Three qubits on a chain with antisymmetric exchange, and one mode with longitudinal coupling

With Pauli matrices X, Y, Z and an untruncated oscillator a, in units of a's quantum,
H = 0.5(Z₁ + Z₂ + Z₃) + 0.5(X₁Z₂ − Z₁X₂ + X₂Z₃ − Z₂X₃) + a†a + 0.5(Z₁ + Z₂ + Z₃)(a + a†).
Bound the ground energy E from below, by sums of squares and by constraints on the ground state's moments.

Bounds are rounded outwards (lower ones down, upper ones up). Gaps and percentages come from the printed numbers.

H is real. A Ritz state with up to 16 quanta gives E ≤ −3.88629393, which is S ≈ 1.85 below the uncoupled level at −2.032. Dropping the square A†A with A = 0.5(Z₁ + Z₂ + Z₃) + a leaves −0.75 + 0.5(Z₁ + Z₂ + Z₃) + 0.5(X₁Z₂ − Z₁X₂ − Z₁Z₂ − Z₁Z₃ + X₂Z₃ − Z₂X₃ − Z₂Z₃), so E ≥ −3.9275, a gap of 0.022 S.

Any other squares A†A may be dropped too, if what remains acts on the qubits alone. Letting A combine a, a† and qubit operators of the same symmetry gives −3.8881, closing 96% of that gap. Further terms in A, the best pair first, with the runners-up in brackets:
Z₁Z₃a and Z₁Z₃a†: −3.886316, 99.9% closed (in their place, the pair with Z₁Z₂Z₃a would reach about −3.886316 and that with Z₁Z₂a −3.886337).

Allowing every A that is linear in the oscillator is the same as minimizing ⟨H⟩ over moments of degree 2 with all ⟨A†A⟩ ≥ 0, and gives −3.88629410. An eigenstate also has ⟨[H, O]⟩ = 0.
A ground state has ⟨O†[H, O]⟩ ≥ 0 as well, since O cannot lower its energy. One case limits the fourth moment:
O = a²: ⟨Z₁a†²a + Z₂a†²a + Z₃a†²a + 2a†²a²⟩ ≤ 0.

In the table O runs over the products whose commutator fits the degree, and ⟨Oᵢ†[H, Oⱼ]⟩ is a positive matrix. A row keeps the bound from a subset of its constraints if that came out higher.
constraints | moments | lower bound | gap/S | time
degree 2: squares | 199 | −3.88629410 | 9.2e-8 | 30 ms
and [H, O] | 199 | −3.88629395 | 1.1e-8 | 40 ms
and O†[H, O] | 199 | −3.88629395* | 1.1e-8 | 0.3 s
degree 4: squares alone | 491 | −3.88629410 | 9.2e-8 | 0.3 s
and O†[H, O] for O = a² | 491 | −3.88629398 | 2.7e-8 | 0.5 s
and [H, O] | 491 | −3.88629395* | 1.1e-8 | 0.6 s
and O†[H, O] | 491 | −3.88629395* | 1.1e-8 | 9 s
*Proved, but the solver was too inaccurate to tell whether these constraints give more.
Squares of degree 4 alone gain nothing, as their quartic terms cannot cancel. The solver's residuals are bounded with the ground state's ‖aᵏψ‖ ≤ 1.5ᵏ, which follows from taking those powers for O. Maximizing ⟨H⟩ under the last row's constraints gives E ≤ −3.8862863 with no trial state.

With ⟨H⟩ held below the Ritz bound, the sixth row encloses these moments of the equal mixture of ground states:
moment | first row's optimum (uncertified) | proved
⟨Z₁⟩ | −0.960 | [−0.9600, −0.9599]
⟨Z₂⟩ | −0.998 | [−0.9982, −0.9981]
⟨Z₃⟩ | −0.960 | [−0.9600, −0.9599]
⟨X₁Z₂⟩ | −0.269 | [−0.2695, −0.2694]
⟨Z₁X₂⟩ | 0.011 | [0.0114, 0.0115]
⟨X₂Z₃⟩ | −0.011 | [−0.0115, −0.0114]
⟨Z₂X₃⟩ | 0.269 | [0.2694, 0.2695]
⟨Z₁a⟩ | −1.410 | [−1.4103, −1.4102]
⟨Z₂a⟩ | −1.457 | [−1.4573, −1.4572]